Effective mass along ∇y from the ground state's density, in a rectangular lattice with plane group pm

In the infinite continuum, H = −∇² + (∇²√ρ)/√ρ has ground state √ρ, where

ρ = 1 − 0.4 C₁ − 0.2 C₂ + 0.6 C₃ − 0.5 C₄
C₁ = cos y
C₂ = sin y
C₃ = cos x
C₄ = cos x cos y

The coordinates are the phases of the reciprocal basis vectors, in which ∇² = ∂x² + 0.75∂y². For small k along ∇y the lowest band is φ|k|². Bound φ = m/m*, which is also a mean-field condensate's superfluid fraction at this density.

Bounds are rounded outwards (lower ones down, upper ones up). Percentages come from the printed numbers.

For periodic u, the state √ρ exp(iκ(y + u)) has energy κ²J, where J = ⟨ρ|∇(y + u)|²⟩ is a mean over the cell. The best u is exact to order κ², so φ = min J/0.75. Subdividing the cell proves 0.17 ≤ ρ ≤ 2.53, so φ ≥ 0.17. By Cauchy–Schwarz, any conserved current also gives a lower bound. A uniform one gives φ ≥ 1/⟨1/ρ⟩ ≥ 0.70, and straight streamlines (Leggett) the mean of each line's harmonic mean, φ ≥ 0.86. At fixed y, ρ averages to 1 − 0.4 cos y − 0.2 sin y, so the best u(y) gives the harmonic mean of that, φ ≤ 0.90.

Any u has a residual r = ∇·ρ∇(y + u), and correcting it would lower J by exactly ⟨r (−∇·ρ∇)⁻¹ r⟩. Replacing ρ there by its extremes puts the minimum between J − R/0.17 and J − R/2.53, where R = ⟨r (−∇²)⁻¹ r⟩. These eleven waves are needed, with −∇²f = tf:

wave | t | mean square
f₁ = cos y | 0.75 | 1/2
f₂ = sin y | 0.75 | 1/2
f₃ = cos x sin y | 1.75 | 1/4
f₄ = cos x | 1 | 1/2
f₅ = cos x cos y | 1.75 | 1/4
f₆ = cos 2y | 3 | 1/2
f₇ = sin 2y | 3 | 1/2
f₈ = cos x cos 2y | 4 | 1/4
f₉ = cos x sin 2y | 4 | 1/4
f₁₀ = cos 2x sin y | 4.75 | 1/4
f₁₁ = cos 2x sin 2y | 7 | 1/4

∇y·∇C₁ = −0.75 f₂, ∇y·∇C₂ = 0.75 f₁, ∇y·∇C₃ = 0 and ∇y·∇C₄ = −0.75 f₃. So u = 0 has r = −0.15 f₁ + 0.3 f₂ + 0.375 f₃ and R = 0.15²×(1/2)/0.75 + 0.3²×(1/2)/0.75 + 0.375²×(1/4)/1.75 ≈ 0.09509, giving 0.25 ≤ φ ≤ 0.95, which gains nothing from below. Next vary u in f₁, f₂ and f₃.

−∇·(C₁∇f₁) = (3/4) f₆
−∇·(C₂∇f₁) = (3/4) f₇
−∇·(C₃∇f₁) = (3/4) f₅
−∇·(C₄∇f₁) = (3/4) f₈
−∇·(C₁∇f₂) = (3/4) f₇
−∇·(C₂∇f₂) = −(3/4) f₆
−∇·(C₃∇f₂) = (3/4) f₃
−∇·(C₄∇f₂) = (3/4) f₉
−∇·(C₁∇f₃) = (5/4) f₉
−∇·(C₂∇f₃) = (1/2) f₄ − (5/4) f₈
−∇·(C₃∇f₃) = (3/8) f₂ + (11/8) f₁₀
−∇·(C₄∇f₃) = (3/8) f₇ + (7/8) f₁₁

With coefficients c₁, c₂ and c₃, J = 0.75 + 0.15 c₁ − 0.3 c₂ − 0.1875 c₃ + 0.375 c₁² + 0.375 c₂² + 0.225 c₂c₃ + 0.4375 c₃². Near its minimum, u = −0.2 f₁ + 0.36 f₂ + 0.12 f₃ has J ≈ 0.6691 and
r = 0.003 f₂ + 0.003 f₃ + 0.012 f₄ + 0.09 f₅ − 0.114 f₆ + 0.1005 f₇ − 0.105 f₈ + 0.195 f₉ − 0.099 f₁₀ + 0.0525 f₁₁.
Then R ≈ 0.00877 (its largest parts being 27% from f₉, 25% from f₆ and 19% from f₇), so 0.823 ≤ φ ≤ 0.888. The best u has the symmetry of ∇y·∇ρ, and all such waves up to a cutoff give:

symmetrized waves in u | J/0.75 ≤ | φ ≥ | φ ≤ | width/(1 − φ) | time
5 with t ≤ 1.75 | 0.891 | 0.830 | 0.887 | 48% | 9 ms
14 with t ≤ 6.75 | 0.8814 | 0.8781 | 0.8812 | 2.6% | 4 ms
34 with t ≤ 16 | 0.88070 | 0.88054 | 0.88069 | 0.13% | 4 ms
76 with t ≤ 37 | 0.8806606 | 0.8806578 | 0.8806604 | 0.0022% | 2 ms

So 1.1355114 ≤ m*/m ≤ 1.1355149. Second order in ρ − 1 gives 1 − 0.09509/0.75, which is provably too low, by about 6.2% of 1 − φ. Along ∇x, φ lies in [0.773, 0.774], so that direction is heavier.

Changing the modulation gives:

ρ | second order | certified φ
1 − 0.2 C₁ − 0.1 C₂ + 0.3 C₃ − 0.25 C₄ | 0.968 | [0.970, 0.971]
1 + 0.2 C₁ + 0.1 C₂ − 0.3 C₃ + 0.25 C₄ | 0.968 | [0.962, 0.963]
1 − 0.4 C₁ + 0.6 C₃ − 0.5 C₄ | 0.893 | [0.905, 0.906]
1 − 0.4 C₁ − 0.2 C₂ − 0.5 C₄ | 0.873 | [0.850, 0.851]